A one-dimensional cluster A₂BC with contact forces

The real line holds two bosons A of mass 1, one particle B of mass 5 and a fixed centre C. H = Σpᵢ²/2mᵢ + Σgᵢⱼδ(xᵢ − xⱼ) over six pairs (ħ = 1), where g(AA) = 1, g(AB) = −2, g(AC) = 0 and g(BC) = −3. Is A₂BC stable, and where is the bottom E of its spectrum?

Decimal bounds, including those on the margin of stability, are rounded outwards (lower ones down, upper ones up). Percentages come from the printed bounds.

A pair of reduced mass μ has the cusp exp(−κ|x|), with κ = −μg: κ(AA) = −1 × 1/2 = −1/2, κ(AB) = 2 × 5/6 = 5/3, κ(AC) = 0 × 1 = 0 and κ(BC) = 3 × 5 = 15. So AB is bound at −½ × 5/3 × 2 = −5/3 and BC is bound at −½ × 15 × 3 = −45/2.

Share each particle's kinetic energy equally among its attractive pairs (one for A, three for B), which then have reduced masses μ(AB) = 15/16 and μ(BC) = 15. Dropping the AA repulsion leaves E ≥ −Σμg²/2 = −285/4 = −71.2500.

Barta: E is at least the least Hψ/ψ of any positive ψ. The product ψ of the six cusps cancels every δ, and decays in each gap at the rate a = Σκ of the pairs spanning it. With vᵢ = −∂ᵢ ln ψ/mᵢ, the six orderings up to reflection have
ordering | a | v | Hψ/ψ = −Σ½mv² | probability, rounded to sum to 1
AABC | 7/6, 10/3, 15 | −7/6, −13/6, −7/3, 0 | −49/72 − 169/72 − 245/18 = −599/36 | 0.2059
AACB | 7/6, 10/3, 55/3 | −7/6, −13/6, 0, 11/3 | −49/72 − 169/72 − 605/18 = −1319/36 | 0.1684
ABAC | 7/6, 97/6, 15 | −7/6, −3, 7/6, 0 | −49/72 − 45/2 − 49/72 = −859/36 | 0.0425
ABCA | 7/6, 97/6, 7/6 | −7/6, −3, 0, 7/6 | −49/72 − 45/2 − 49/72 = −859/36 | 0.5458
ACAB | 7/6, 97/6, 55/3 | −7/6, 0, −13/6, 11/3 | −49/72 − 169/72 − 605/18 = −1319/36 | 0.0347
BAAC | 55/3, 97/6, 15 | −11/3, 13/6, 7/6, 0 | −605/18 − 169/72 − 49/72 = −1319/36 | 0.0027
The least value, in AACB, ACAB and BAAC, proves E ≥ −1319/36 ≥ −36.6389. The probabilities go as 1/Πa, and averaging with their unrounded values gives E ≤ −5101/204 ≤ −25.0049.

The v need not be a gradient. Squaring ∂ᵢ + mᵢvᵢ proves E ≥ −max Σ½mv² whenever the separation speeds of two neighbours, before and after their exchange, add up to at least −2g: −2 for AA, 4 for AB, 0 for AC and 6 for BC. The centre C keeps v = 0. The optimum rounds to this, with v reversed and negated in mirror images.
ordering | v | Σ½mv²
AABC | −1.38, −2.38, −2.96, 0 | 25.6884
AACB | −1.01, −2.01, 0, 3.04 | 25.6341
ABAC | −1.85, −3.01, 1.57, 0 | 25.59395
ABCA | −1.96, −3, 0, 1.57 | 25.65325
ACAB | −1.15, 0, −2.01, 3.03 | 25.63355
BAAC | −3.01, 2.15, 1.15, 0 | 25.62275
In ABCA, for instance, AB has −1.04 + 5.04 = 4 with BACA, BC has 3 + 3 = 6 with ACBA and CA has 1.57 − 1.57 = 0 with ABAC. Hence E ≥ −25.6884.

For an upper bound, let the rate in a gap depend freely on the two groups that it separates: a = 1.5 for A–ABC, 16.8 for B–A₂C, 16.5 for C–A₂B, 3.5 for A₂–BC and 16.5 for AB–AC.
ordering | probability | v | Σ½mv² | contacts Σga
AABC | 0.2103 | −1.5, −2, −2.6, 0 | 20.03 | 1.5 − 7 − 49.5 = −55
AACB | 0.2066 | −1.5, −2, 0, 3.36 | 31.35 | 1.5 − 50.4 = −48.9
ABAC | 0.0446 | −1.5, −3, 0, 0 | 23.63 | −3 − 33 = −36
ABCA | 0.4907 | −1.5, −3, 0, 1.5 | 24.75 | −3 − 49.5 = −52.5
ACAB | 0.0438 | −1.5, 0, −0.3, 3.36 | 29.39 | −33.6
BAAC | 0.0040 | −3.36, 0.3, 0, 0 | 28.27 | −33.6 + 16.5 = −17.1
The unrounded entries give E ≤ −25.2903, and sums of 3, 8 and 24 such functions, with identical particles told apart and then symmetrized, give −25.3733, −25.4386 and −25.4607 (0.98 s).

Against E ≤ −25.4607, relative gaps are 180% for shared kinetic energy, 44% for Barta and 0.75% for the unrounded v, whose bound is −25.6517 (10 ms). Dropping the AA repulsion lowers that to −26.435. Uncertified, the optimum's multipliers (and the trial state) give probability 0.441 (0.480) to ABCA, 0.248 (0.224) to AACB and 0.203 (0.201) to AABC, the trial state's three likeliest orderings, while ⟨δ⟩ is 0.60 (0.66) for AA, 1.71 (1.61) for AB, 1.51 (1.51) for AC and 15.02 (15.03) for BC.

The same bound on the fragments gives thresholds of at least −24.4688 for A + ABC, −45/2 for A₂ + BC, at least −2.7071 for C + A₂B, −5/3 for AB + AC and 0 for B + A₂C. So A₂BC is stable, by at least 0.9919, or about 3.9% of |E|.